Two coupled potential curves

(a) A particle on the line with two internal states has H = −d²/dx² + [[V₁, C], [C, V₂]] (ħ²/2m = 1), with V₁ = x², V₂ = 9x² + 2 and C = x/2. Enclose its lowest energy E₀.
(b) As in (a), with C = 2x.

Bounds are rounded outwards (lower ones down, upper ones up). Gaps and percentages come from the rounded numbers as printed.

(a) Each channel obeys −d²/dx² ≥ W′ − W² with a W of its own. So with Uᵢ = Vᵢ + Wᵢ′ − Wᵢ², H ≥ E if U₁ > E and (U₁ − E)(U₂ − E) ≥ C² everywhere.

Take W₁ = W₂ = x, and E = 19/20. Then
  U₁ − E = 1/20
  U₂ − E = 8x² + 41/20
  (U₁ − E)(U₂ − E) − C² = 3x²/20 + 41/400
so E₀ ≥ 19/20 = 0.95.

Take W₁ = x and W₂ = 0, and E = 24/25. Then
  U₁ − E = 1/25
  U₂ − E = 9x² + 26/25
  (U₁ − E)(U₂ − E) − C² = 11x²/100 + 26/625
so E₀ ≥ 24/25 = 0.96.

Upper bound. Put exp(−a(x − bᵢ)²/2) in channel i, with overlap exp(−a(b₁ − b₂)²/4). For a = 1, b₁ = 0 and b₂ = 1, the channels' energies are 1/2 + 1/2 = 1 and 1/2 + 9/2 + 11 = 16, and their coupling is e^(−1/4)/4. So E₀ ≤ 17/2 − √((15/2)² + e^(−1/2)/16) < 0.998.

So 0.960 ≤ E₀ ≤ 0.998, a gap of 3.8% of the height above the lower adiabatic curve's minimum (0.990). Numerically (uncertified) E₀ ≈ 0.9901. On the same scale the lower bounds 0.950 and 0.960 miss it by 4.1% and 3.0%, and the upper by 0.80%.

(b) Take W₁ = W₂ = 3x/4, and E = 3/5. Then
  U₁ − E = 7x²/16 + 3/20
  U₂ − E = 135x²/16 + 43/20
  (U₁ − E)(U₂ − E) − C² = 945x⁴/256 − 287x²/160 + 129/400 = (945/256)(x² − 164/675)² + 353/3375
so E₀ ≥ 3/5 = 0.6.

For a = 1, b₁ = 0 and b₂ = 1, the channels' energies are 1/2 + 1/2 = 1 and 1/2 + 9/2 + 11 = 16, and their coupling is e^(−1/4). So E₀ ≤ 17/2 − √((15/2)² + e^(−1/2)) < 0.960.

So 0.600 ≤ E₀ ≤ 0.960, a gap of 41% of the height above the lower adiabatic curve's minimum (0.876). Numerically (uncertified) E₀ ≈ 0.8397. On the same scale the lower bound misses it by 27%, and the upper by 14%.